18 free fermions in a floor plan of eleven rectangles

A · · ·
B C D ·
E F G H
I J K ·

The lettered columns are 3, 2, 1 and 2 wide, and the rows, from the top, 1, 1, 2 and 3 high. Spinless fermions fill the lowest 18 levels λₙ of the continuum −∇² in their union, which has hard walls. Bound each level and the total energy. How sharp is Yang's inequality?

Bounds are rounded outwards (lower ones down, upper ones up). Gaps and percentages come from the printed bounds.

With area 43, the Li–Yau bound on the sum is 2π×18²/43 ≥ 47.34. Cutting the region into rectangles, and freeing each side that isn't entirely wall, lowers every level. A rectangle's levels are π² times the sum of (half-waves/length)² along x and y:

piece | size | hard on | levels/π²
A | 3×1 | left, right, top | (1/3)² + (1/2)² = 13/36; too high: (2/3)² + (1/2)² = 25/36
BCDEFGIJK | 6×6 | left, bottom | (1/12)² + (1/12)² = 1/72; (1/12)² + (1/4)² = 5/72; (1/4)² + (1/12)² = 5/72; (1/4)² + (1/4)² = 1/8; (1/12)² + (5/12)² = 13/72; (5/12)² + (1/12)² = 13/72; (1/4)² + (5/12)² = 17/72; (5/12)² + (1/4)² = 17/72; (1/12)² + (7/12)² = 25/72; (5/12)² + (5/12)² = 25/72; (7/12)² + (1/12)² = 25/72; (1/4)² + (7/12)² = 29/72; (7/12)² + (1/4)² = 29/72; (5/12)² + (7/12)² = 37/72; (7/12)² + (5/12)² = 37/72; (1/12)² + (3/4)² = 41/72; (3/4)² + (1/12)² = 41/72; too high: (1/4)² + (3/4)² = 5/8
H | 2×2 | right, bottom, top | (1/4)² + (1/2)² = 5/16; too high: (3/4)² + (1/2)² = 13/16

Hard partitions raise every level:

piece | size | levels/π²
A | 3×1 | too high: (1/3)² + 1 = 10/9
BCDEFGIJK | 6×6 | (1/6)² + (1/6)² = 1/18; (1/6)² + (1/3)² = 5/36; (1/3)² + (1/6)² = 5/36; (1/3)² + (1/3)² = 2/9; (1/6)² + (1/2)² = 5/18; (1/2)² + (1/6)² = 5/18; (1/3)² + (1/2)² = 13/36; (1/2)² + (1/3)² = 13/36; (1/6)² + (2/3)² = 17/36; (2/3)² + (1/6)² = 17/36; (1/2)² + (1/2)² = 1/2; (1/3)² + (2/3)² = 5/9; (2/3)² + (1/3)² = 5/9; (1/2)² + (2/3)² = 25/36; (2/3)² + (1/2)² = 25/36; (1/6)² + (5/6)² = 13/18; (5/6)² + (1/6)² = 13/18; too high: (1/3)² + (5/6)² = 29/36
H | 2×2 | (1/2)² + (1/2)² = 1/2; too high: (1/2)² + 1 = 5/4

Crouzeix–Raviart levels μₙ on triangles of diameter at most h give 1/λₙ ≤ 1/μₙ + (0.1893h)² (Liu). This proves λ₂₄ ≥ 8.72, which lets the Lehmann–Goerisch method turn 23 piecewise polynomial Ritz functions into lower bounds. Level by level, there are four lower bounds and two upper ones:

n | ≥ cut | ≥ enclosing 8×7 box | ≥ Liu | ≥ Lehmann | ≤ Ritz | ≤ partitioned
1 | 0.137 | 0.355 | 0.511 | 0.51290 | 0.51291 | 0.549
2 | 0.685 | 0.818 | 1.225 | 1.23126 | 1.23127 | 1.371
3 | 0.685 | 0.959 | 1.274 | 1.28167 | 1.28168 | 1.371
4 | 1.233 | 1.422 | 1.951 | 1.96281 | 1.96282 | 2.194
5 | 1.782 | 1.589 | 2.354 | 2.37442 | 2.37443 | 2.742
6 | 1.782 | 1.966 | 2.531 | 2.55300 | 2.55302 | 2.742
7 | 2.330 | 2.193 | 3.124 | 3.14830 | 3.14832 | 3.565
8 | 2.330 | 2.429 | 3.251 | 3.28139 | 3.28141 | 3.565
9 | 3.084 | 2.668 | 3.707 | 3.74632 | 3.74635 | 4.661
10 | 3.426 | 3.200 | 3.987 | 4.03016 | 4.03018 | 4.661
11 | 3.426 | 3.273 | 4.537 | 4.59518 | 4.59524 | 4.935
12 | 3.426 | 3.376 | 4.675 | 4.73178 | 4.73183 | 4.935
13 | 3.564 | 3.839 | 4.942 | 5.00841 | 5.00849 | 5.484
14 | 3.975 | 4.056 | 5.220 | 5.29090 | 5.29096 | 5.484
15 | 3.975 | 4.280 | 5.793 | 5.87783 | 5.87795 | 6.854
16 | 5.071 | 4.610 | 6.037 | 6.13239 | 6.13267 | 6.854
17 | 5.071 | 4.660 | 6.451 | 6.56707 | 6.56746 | 7.129
18 | 5.620 | 5.189 | 6.649 | 6.77088 | 6.77129 | 7.129

Below, bracketing sums the cut and partitioned columns, and the finer Liu row and the last row sum theirs. The other rows are separate runs. Rows with a polynomial degree use Lehmann–Goerisch and Ritz, on meshes that are plain or graded towards the re-entrant corners. Liu's totals are compared with the last upper bound.

method | size | total ≥ | total ≤ | gap/upper | time
bracketing | 3 and 3 pieces | 51.6 | 76.3 | 32% | –
Liu, h = 0.90 | 466 edges | 57.85 | – | 16% | 50 ms
Liu, h = 0.23 | 7768 edges | 68.21 | – | 1.3% | 1.0 s
degree 2 | 139 functions | no bound, as Ritz value 23 is 9.676 | 72.30 | – | 8 ms
degree 3 | 331 functions | 67.2 | 69.5 | 3.3% | 30 ms
degree 3, graded | 637 functions | 68.3 | 69.4 | 1.6% | 50 ms
degree 5, graded | 2701 functions | 69.0966 | 69.0983 | 0.0025% | 0.2 s

In the plane, Yang's second inequality limits each level to three times the mean of those before it. For n = 2 to 18, the Ritz values make that at most 1.54, 2.62, 3.03, 3.75, 4.42, 4.96, 5.60, 6.13, 6.70, 7.24, 7.84, 8.37, 8.88, 9.38, 9.93, 10.5, 11.0. It comes closest at n = 2, where Lehmann's bound is 80% of the limit.